The lowest band of a two-dimensional electron in a reversing magnetic field

H = −∂²/∂x² + (−i∂/∂y − A(x))² acts in the continuum plane. The field B = A′ is 2 for x < 0, −1 for 0 < x < 2 and 1 for x > 2, and A(0) = 0. Enclose E, the bottom of the spectrum.

Bounds are rounded outwards (lower ones down, upper ones up), and the least values of G and the parabolas' minima are rounded down. Gaps come from the printed numbers.

Here A = 2x, −x and x − 4 in turn. For ψ = e^(iky)f(x), the potential for f is (A − k)², with lowest level E(k). The commutator of the two velocities gives H ≥ B ≥ −1. Keeping some kinetic energy, H ≥ −0.9375∂²/∂x² + 0.25B, a potential with steps 0.5, −0.25 and 0.25 whose spectrum starts above 0.133.

From above, take f = 27 + 12x − 4x² on −1.5 < x < 4.5, and 0 elsewhere.
x | ∫f² | ∫f′² | ∫Af² | ∫A²f²
−1.5 to 0 | 4293/10 | 504 | −7047/20 | 31347/70
0 to 2 | 11402/5 | 224/3 | −36814/15 | 117032/35
2 to 4.5 | 2875/2 | 1720/3 | −43375/24 | 447875/168
The best k is ⟨A⟩ ≈ −1.1125, with energy 0.2778 + 1.5571 − 1.2377, so E ≤ 0.598.

At k = −1.2, for any continuous F, expanding ∫(f′ + Ff)² ≥ 0 bounds E(k) by the least of G = F′ − F² + (A + 1.2)².
x | F | G | least
below −0.5 | 0.02 + 1.2x | 2.6396 + 4.752x + 2.56x² | 0.434
−0.5 to −0.25 | −0.22 + 0.72x | 2.1116 + 5.1168x + 3.4816x² | 0.423
−0.25 to 0 | −0.38 + 0.08x | 1.3756 + 4.8608x + 3.9936x² | 0.410
0 to 0.25 | −0.38 − 0.28x | 1.0156 − 2.6128x + 0.9216x² | 0.420
0.25 to 0.5 | −0.48 + 0.12x | 1.3296 − 2.2848x + 0.9856x² | 0.433
0.5 to 0.75 | −0.58 + 0.32x | 1.4236 − 2.0288x + 0.8976x² | 0.406
0.75 to 1 | −0.67 + 0.44x | 1.4311 − 1.8104x + 0.8064x² | 0.427
1 to 1.25 | −0.67 + 0.44x | 1.4311 − 1.8104x + 0.8064x² | 0.414
1.25 to 1.5 | −0.67 + 0.44x | 1.4311 − 1.8104x + 0.8064x² | 0.428
1.5 to 1.75 | −0.49 + 0.32x | 1.5199 − 2.0864x + 0.8976x² | 0.409
1.75 to 2 | −0.14 + 0.12x | 1.5404 − 2.3664x + 0.9856x² | 0.417
2 to 2.25 | −0.14 + 0.12x | 7.9404 − 5.5664x + 0.9856x² | 0.405
2.25 to 2.5 | −0.68 + 0.36x | 7.7376 − 5.1104x + 0.8704x² | 0.401
2.5 to 2.75 | −1.08 + 0.52x | 7.1936 − 4.4768x + 0.7296x² | 0.400
2.75 to 3 | −1.41 + 0.64x | 6.4919 − 3.7952x + 0.5904x² | 0.419
3 to 3.25 | −1.53 + 0.68x | 6.1791 − 3.5192x + 0.5376x² | 0.420
3.25 to 3.5 | −1.53 + 0.68x | 6.1791 − 3.5192x + 0.5376x² | 0.419
above 3.5 | −2.3 + 0.9x | 3.45 − 1.46x + 0.19x² | 0.645
So E(−1.2) ≥ 0.400, against an uncertified estimate of 0.532.

Outside −6 ≤ k ≤ 4, |A − k| ≥ 4 for 0 ≤ x ≤ 2. Any zero of A − k then has 2.5 magnetic lengths of uniform field on each side. Cut out with Neumann ends, that oscillator starts above 0.98|B|, and the potential is higher everywhere else, so E(k) ≥ 0.98. In between, E(k) − k² is a minimum of functions linear in k, so it's concave and lies above its chords. Fine step potentials bound E(k) at each node:
k | E(k) ≥ | parabola below E back to the last node (rounded) | its minimum
−6 | 1.999 | – | –
−4.5 | 1.999 | k² + 10.5000k + 28.9990 | 1.436 at −5.25
−3 | 1.993 | k² + 7.4960k + 15.4810 | 1.433 at −3.75
−1.6 | 0.643 | k² + 3.6357k + 3.9001 | 0.595 at −1.82
−1.2 | 0.532 | k² + 2.5225k + 2.1190 | 0.528 at −1.26
−1 | 0.547 | k² + 2.2750k + 1.8220 | 0.528 at −1.14
−0.8 | 0.603 | k² + 2.0800k + 1.6270 | 0.547 at −1
−0.1 | 0.970 | k² + 1.4243k + 1.1024 | 0.595 at −0.71
1 | 0.999 | k² − 0.8736k + 0.8726 | 0.681 at 0.44
1.7 | 0.999 | k² − 2.7000k + 2.6990 | 0.876 at 1.35
2.5 | 0.999 | k² − 4.2000k + 5.2490 | 0.839 at 2.10
3.2 | 0.999 | k² − 5.7000k + 8.9990 | 0.876 at 2.85
4 | 0.999 | k² − 7.2000k + 13.7990 | 0.839 at 3.60
The weakest stretch, −1.2 to −1, gives E ≥ 0.528.

Finite elements at k = −1.171 give E ≤ 0.53200. Adding nodes where the bound is weakest, with each E(k) bounded to five places:
nodes | weakest k | lower | gap/max abs(B) | seconds
2 | −0.95 | −24 | 12 | 0.8
4 | −3.35 | −5.0 | 2.8 | 1
7 | −0.11 | −0.24 | 0.39 | 2
11 | −1.22 | 0.499 | 0.017 | 3
16 | −1.18 | 0.53187 | 6.5e-5 | 5
With 16 nodes, the parabolas stay above the unrounded upper bound outside [−1.2, −1.14], so any minimizing k lies there.

At k = −1.171, ⟨x⟩ ≈ 1.69, ⟨(A − k)²⟩ ≈ 0.313 and E″ ≈ 1.1, and the regions hold 0.0733, 0.5240 and 0.4027 of the state (uncertified). The band dips at least 0.468 below the bulk Landau level 1.